16 s and d bosons between the U(5), O(6) and SU(3) limits: the lowest L = 2 level

In the interacting boson model of a nucleus, 16 bosons occupy one s and five d states. With n_d the number of d bosons, d̃_m = (−1)^m d_(−m) and T_k = [d† × d̃] coupled to rank k,
H = 80 n_d − Q·Q, Q = d†s + s†d̃ − 0.4 (√7/2) T₂,
in units of the quadrupole strength. Bound E, the lowest energy with angular momentum L = 2.

After allowing for any numerical error, bounds are rounded outwards (lower ones down, upper ones up), and gaps come from the printed numbers. In the pair matrices, diagonal elements are rounded down, and the others away from zero.

Q = 0.6 Q′ + 0.4 Q″ mixes generators of O(6) and SU(3), so Q·Q = 0.6 Q′·Q′ + 0.4 Q″·Q″ − 0.42 T₂·T₂. In the labels σ of O(6) and τ of O(5), Q′·Q′ = σ(σ + 4) − τ(τ + 3), while Q″·Q″ = C/2 − 3L(L + 1)/8 with the SU(3) Casimir C = λ² + μ² + λμ + 3λ + 3μ, and T₂·T₂ = [4n_d(n_d + 5) − 4τ(τ + 3) + L(L + 1)]/14. So at L = 2, H = f − 0.6 σ(σ + 4) − 0.2 C, with f = 80.6 n_d + 0.12 n_d² + 0.48 τ(τ + 3) + 1.08, and E is at least the sum of the parts' minima. This L allows τ = 1, 2, 4, 5, 7, … with n_d = τ, τ + 2, …, and f is least at n_d = 1, τ = 1. With σ ≤ 16 and C ≤ 32·35 (at λ = 32, μ = 0), E ≥ 83.72 − 192 − 224 ≥ −332.28. The first two parts both conserve τ, and together are tridiagonal in n_d, since σ(σ + 4) = 16·20 − P†P with P = d̃·d̃ − s². At τ = 1 the diagonal is (17.72, 155.88, 304.6, 463.88, 633.72, 814.12, 1005.08, 1206.6) and the off-diagonal −0.6·(√2940, √5616, √7260, √7488, √6300, √4080, √1596), with no eigenvalue below 10.09. Next, τ = 2 has none below 76.60, τ = 4 none below 218.11 and τ = 5 none below 292.91, nor do the remaining τ. So E ≥ 10.09 − 224 ≥ −213.91.

H is also a sum over 120 pairs, once one-body terms are shared among 15 partners. On the pair states (s², d²) of spin 0, (sd, d²) of spin 2 and d² of spin 4, the pair Hamiltonian, rounded so that its lowest eigenvalues can only fall, is [−0.6667, −4.4722; −4.4722, 9.936], [2.9146, 1.4967; 1.4967, 10.616] and 10.336, with lowest eigenvalues ≥ −2.3012, 2.6339 and 10.336. So E ≥ 120·(−2.3012) ≥ −276.15. Fixing ⟨L·L⟩ = 6 gives −163.13. That optimum is no state, since its unrounded moments give ⟨|d†s − s†d̃|²⟩ ≈ −94 and ⟨T₃·T₃⟩ ≈ −6.6.

Squares of one-body operators can't be negative, so they can be subtracted from H first, as can any multiple of L·L − 6, which vanishes in this sector. The best choice, rounded, is O₁†·O₁ + 1.219 (L·L − 6), with O₁ = −0.46 d†s + 1.66 s†d̃ + 0.27 (√7/2) T₂. The pair matrices become [−0.7468, −1.0573; −1.0573, 23.0101], [−0.742, 0.8906; 0.8906, 16.686] and −0.7876, with lowest eigenvalues ≥ −0.7938, −0.7874 and −0.7876. So E ≥ 120·(−0.7938) ≥ −95.26. Unrounded, the bound is −95.21. Reoptimized, it falls to −128.71 without the squares of rank 2, while any other one kind can be left out to these digits.

The lowest L = 2 states of the three symmetry limits, and diagonalization (885 states), give upper bounds. The relaxations' moments are uncertified.
source | bound on E | ⟨n_d⟩ | ⟨n_d²⟩ | ⟨Q·Q⟩
U(5) vibrator | ≤ −26.27 | 1.00 | 1.00 | 106.28
O(6) γ-soft rotor | ≤ 250.99 | 7.18 | 55.82 | 323.14
SU(3) rotor | ≤ 461.61 | 10.35 | 110.98 | 366.78
diagonalization | ≤ −52.38 | 1.45 | 2.97 | 168.51
with squares (30 ms) | ≥ −95.21 | 0.52 | 2.45 | 136.78
pairs and L·L (20 ms) | ≥ −163.13 | 1.07 | 17.11 | 248.70
So −95.21 ≤ E ≤ −52.38, with the lower bound from the unrounded squares, which aren't printed. Relative to the quadrupole energy 168.51, the gaps are 166% for the separate Casimirs, 96% for the tridiagonal bound, 66% for pairs with ⟨L·L⟩ fixed and 25% with squares. Those last two fix only the mean of L·L, and mixing 1/176 of the true L = 32 level into the L = 0 one meets that at the energy (1/176)·1240.32 + (175/176)·(−101.90) ≈ −94.27, which no positivity condition could exclude.

Two lower bounds and the upper bound, for even L up to 8:
L | tridiagonal | with squares | E ≤
0 | −278.51 | −102.45 | −101.90
2 | −213.91 | −95.21 | −52.38
4 | −144.88 | −78.09 | 2.40
6 | −71.54 | −51.08 | 62.37
8 | 5.99 | −14.20 | 127.36
E(2) − E(0) lies between 6.69 and 50.07, and the ratio [E(4) − E(0)]/[E(2) − E(0)] between 0.48 and 15.60.